The first electron miniband of an InGaAs-based superlattice with three layers in 6.8 nm

At zero in-plane momentum, an electron's envelope u(z) has H = −(d/dz) p (d/dz) + V, with p = (38.1/m) meV nm² for a relative mass m. These model layers repeat without end:

layer | material | d (nm) | V (meV) | m
1 | In0.52Al0.48As | 0.8 | 520 | 0.075
2 | In0.53Ga0.47As | 5 | 0 | 0.043
3 | InP | 1 | 240 | 0.08

Enclose miniband 1 for all Bloch vectors, in meV.

All bounds are rounded outwards (lower ones down, upper ones up). Widths, gaps and percentages come from the printed bounds.

A free (Neumann) cut lets u jump, so it can only lower the levels. A hard (Dirichlet) one forces u = 0, and can only raise them. Neither leaves any dependence on the Bloch vector. Cutting all three interfaces leaves boxes with levels V + p(jπ/d)², from j = 0 if free and j = 1 if hard. Here p ≈ 508, 886, 476.25 and pπ²/d² ≈ 7834, 350, 4700. Rounded outwards, the free levels start 0, 240 and the hard ones 350, 1400.

Each level is certified by a count. A layer's solution with end values u and w gives ⟨H − E⟩ = a(u² + w²) − 2buw, where q = √(|E − V|/p), a = pq cot qd and b = pq/sin qd (hyperbolic if E < V). Adding these forms gives an exact Schur complement, a cyclic matrix in which neighbouring interfaces couple by −b (the last by +b if u is antiperiodic). So the levels below E number Σ ⌊qd/π⌋, over layers with E > V, plus that matrix's negative pivots (Wittrick–Williams).

By Floquet theory the bottom of miniband 1 is the first periodic level. At E = 73.3, with p and q unrounded in the later columns:

layer | E − V | q | qd | a | b
1 | −446.7 | 0.9377 | 0.750 | 749.88 | 579.13
2 | 73.3 | 0.2876 | 1.438 | 34.01 | 257.11
3 | −166.7 | 0.5916 | 0.592 | 530.56 | 449.56

From the interface before layer 1, the diagonal is 1280.44, 783.89, 564.57 and the corner entry −449.56. These rounded entries have pivots 1280, 522, 0.55, of the same signs as the exact ones, so the count is 0 + 0 = 0 and the bottom is above 73.3.

The top of miniband 1 is the first antiperiodic level. At E = 149.7:

layer | E − V | q | qd | a | b
1 | −370.3 | 0.8538 | 0.683 | 730.806 | 588.188
2 | 149.7 | 0.4110 | 2.055 | −191.646 | 411.545
3 | −90.3 | 0.4354 | 0.435 | 505.976 | 461.526

From the interface before layer 1, the diagonal is 1236.782, 539.160, 314.330 and the corner entry 461.526. These rounded entries have pivots 1237, 259, −0.070, of the same signs as the exact ones, so the count is 0 + 1 = 1 and the top is below 149.7.

Bisecting on the same count gives the levels for each choice of cut:

cut at | bottom ≥ | top ≤ | excess over the last row's width | time
every interface | 0 | 350 | 359% | –
middle of layer 1 only | 68.7 | 156.3 | 15% | 47 ms on average
middle of layer 2 only | 72 | 352 | 267% | –
middle of layer 3 only | 62.8 | 162.3 | 30% | –
no cut | 73.37 | 149.70 | – | 35 ms

The free cut in layer 1 loses about 4.7 at the bottom. Adding γu² just after it and subtracting γu² just before it changes nothing in the uncut crystal, but makes the bound 72.19 at γ = 54, 73.36 at γ = 110 and 66.74 at γ = 220 meV nm. These γ are chosen from the uncut crystal's edge state, as about half, once and twice its p(du/dz)/u ≈ 108 there.

With no cut, the bottom is also at most 73.38 and the top at least 149.69, so the width lies in [76.31, 76.33]. Miniband 2 starts in [354.80, 354.81], so the gap above lies in [205.10, 205.12].